The third heavy-hole miniband of a Ge/SiGe superlattice with ten layers in 30.3 nm

At zero in-plane momentum, a heavy hole's envelope u(z) has H = −(d/dz) p (d/dz) + V, with p = (38.1/m) meV nm² for a relative mass m. These model layers repeat without end:

layer | material | d (nm) | V (meV) | m
1 | Si0.3Ge0.7 | 1.5 | 210 | 0.22
2 | Ge | 4 | 0 | 0.2
3 | Si0.3Ge0.7 | 1 | 210 | 0.22
4 | Ge | 4 | 0 | 0.2
5 | Si0.3Ge0.7 | 0.8 | 210 | 0.22
6 | Ge | 6 | 0 | 0.2
7 | Si0.3Ge0.7 | 1.5 | 210 | 0.22
8 | Ge | 6 | 0 | 0.2
9 | Si0.3Ge0.7 | 0.5 | 210 | 0.22
10 | Ge | 5 | 0 | 0.2

Enclose miniband 3 for all Bloch vectors, in meV.

All bounds are rounded outwards (lower ones down, upper ones up). Widths, gaps and percentages come from the printed bounds.

A free (Neumann) cut lets u jump, so it can only lower the levels. A hard (Dirichlet) one forces u = 0, and can only raise them. Neither leaves any dependence on the Bloch vector. Cutting all ten interfaces leaves boxes with levels V + p(jπ/d)², from j = 0 if free and j = 1 if hard. Here p ≈ 173.18, 190.5, 173.18, 190.5, 173.18, 190.5, 173.18, 190.5, 173.18, 190.5 and pπ²/d² ≈ 760, 118, 1709, 118, 2671, 52.2, 760, 52.2, 6837, 75.2. Rounded outwards, the free levels start 0, 0, 0, 0 and the hard ones 53, 53, 76, 118.

Cutting through the middles of layers 1, 3, 5, 7 and 9 leaves five wells.

between layers | lowest free levels ≥ | lowest hard levels ≤
1 and 3 | 35.0 | 70.2
3 and 5 | 29.5 | 77.9
5 and 7 | 20.1, 87.1 | 37.4, 149.6
7 and 9 | 17.3, 83.4 | 39.0, 155.9
9 and 1 | 21.7, 107.9 | 53.2, 212.7

Sorted, these put miniband 3 in [21.7, 53.2] and miniband 4 above 29.5, which doesn't separate them.

Each level is certified by a count. A layer's solution with end values u and w gives ⟨H − E⟩ = a(u² + w²) − 2buw, where q = √(|E − V|/p), a = pq cot qd and b = pq/sin qd (hyperbolic if E < V). Adding these forms gives an exact Schur complement, a cyclic matrix in which neighbouring interfaces couple by −b (the last by +b if u is antiperiodic). So the levels below E number Σ ⌊qd/π⌋, over layers with E > V, plus that matrix's negative pivots (Wittrick–Williams).

By Floquet theory the bottom of miniband 3 is the third periodic level. At E = 37.2, with p and q unrounded in the later columns:

layer | E − V | q | qd | a | b
1 | −172.8 | 0.9989 | 1.498 | 191.18 | 81.39
2 | 37.2 | 0.4419 | 1.768 | −16.78 | 85.84
3 | −172.8 | 0.9989 | 0.999 | 227.28 | 147.41
4 | 37.2 | 0.4419 | 1.768 | −16.78 | 85.84
5 | −172.8 | 0.9989 | 0.799 | 260.71 | 195.05
6 | 37.2 | 0.4419 | 2.651 | −157.75 | 178.81
7 | −172.8 | 0.9989 | 1.498 | 191.18 | 81.39
8 | 37.2 | 0.4419 | 2.651 | −157.75 | 178.81
9 | −172.8 | 0.9989 | 0.499 | 374.70 | 332.37
10 | 37.2 | 0.4419 | 2.209 | −62.51 | 104.85

From the interface before layer 1, the diagonal is 128.67, 174.40, 210.50, 210.50, 243.93, 102.96, 33.43, 33.43, 216.95, 312.19 and the corner entry −104.85. These rounded entries have pivots 129, 123, 151, 66.2, 133, −184, 207, 1.5, −21746, 14.6, of the same signs as the exact ones, so the count is 0 + 2 = 2 and the bottom is above 37.2.

The top of miniband 3 is the third antiperiodic level. At E = 39.3:

layer | E − V | q | qd | a | b
1 | −170.7 | 0.9928 | 1.489 | 190.37 | 81.72
2 | 39.3 | 0.4542 | 1.817 | −21.73 | 89.21
3 | −170.7 | 0.9928 | 0.993 | 226.66 | 147.69
4 | 39.3 | 0.4542 | 1.817 | −21.73 | 89.21
5 | −170.7 | 0.9928 | 0.794 | 260.19 | 195.29
6 | 39.3 | 0.4542 | 2.725 | −195.65 | 213.93
7 | −170.7 | 0.9928 | 1.489 | 190.37 | 81.72
8 | 39.3 | 0.4542 | 2.725 | −195.65 | 213.93
9 | −170.7 | 0.9928 | 0.496 | 374.36 | 332.54
10 | 39.3 | 0.4542 | 2.271 | −72.91 | 113.15

From the interface before layer 1, the diagonal is 117.46, 168.64, 204.93, 204.93, 238.46, 64.54, −5.28, −5.28, 178.71, 301.45 and the corner entry 113.15. These rounded entries have pivots 117, 112, 134, 41.8, 48.2, −727, 57.7, −121, 557, −12.2, of the same signs as the exact ones, so the count is 0 + 3 = 3 and the top is below 39.3.

Bisecting on the same count gives the levels for each choice of cut:

cut at | bottom ≥ | top ≤ | excess over the last row's width | time
every interface | 0 | 76 | 3719% | –
every barrier | 21.7 | 53.2 | 1483% | 0.3 s
middle of layer 1 only | 37.27 | 42.44 | 160% | 65 ms on average
middle of layer 2 only | 37.02 | 41.08 | 104% | –
middle of layer 3 only | 36.61 | 40.31 | 86% | –
middle of layer 4 only | 35.07 | 39.68 | 132% | –
middle of layer 5 only | 32.48 | 39.28 | 242% | –
middle of layer 6 only | 28.7 | 41.7 | 553% | –
middle of layer 7 only | 36.98 | 39.40 | 22% | –
middle of layer 8 only | 30.3 | 41.7 | 473% | –
middle of layer 9 only | 25.6 | 39.5 | 598% | –
middle of layer 10 only | 33.73 | 40.86 | 258% | –
no cut | 37.28 | 39.27 | – | 70 ms

The free cut in layer 9 loses about 12 at the bottom. Adding γu² just after it and subtracting γu² just before it changes nothing in the uncut crystal, but makes the bound 36.29 at γ = 240, 37.28 at γ = 470 and 36.60 at γ = 950 meV nm. These γ are chosen from the uncut crystal's edge state, as about half, once and twice its p(du/dz)/u ≈ 475 there.

With no cut, the bottom is also at most 37.29 and the top at least 39.26, so the width lies in [1.97, 1.99]. Miniband 2 ends in [25.65, 25.66], so the gap below lies in [11.62, 11.64]. Miniband 4 starts in [42.47, 42.48], so the gap above lies in [3.20, 3.22].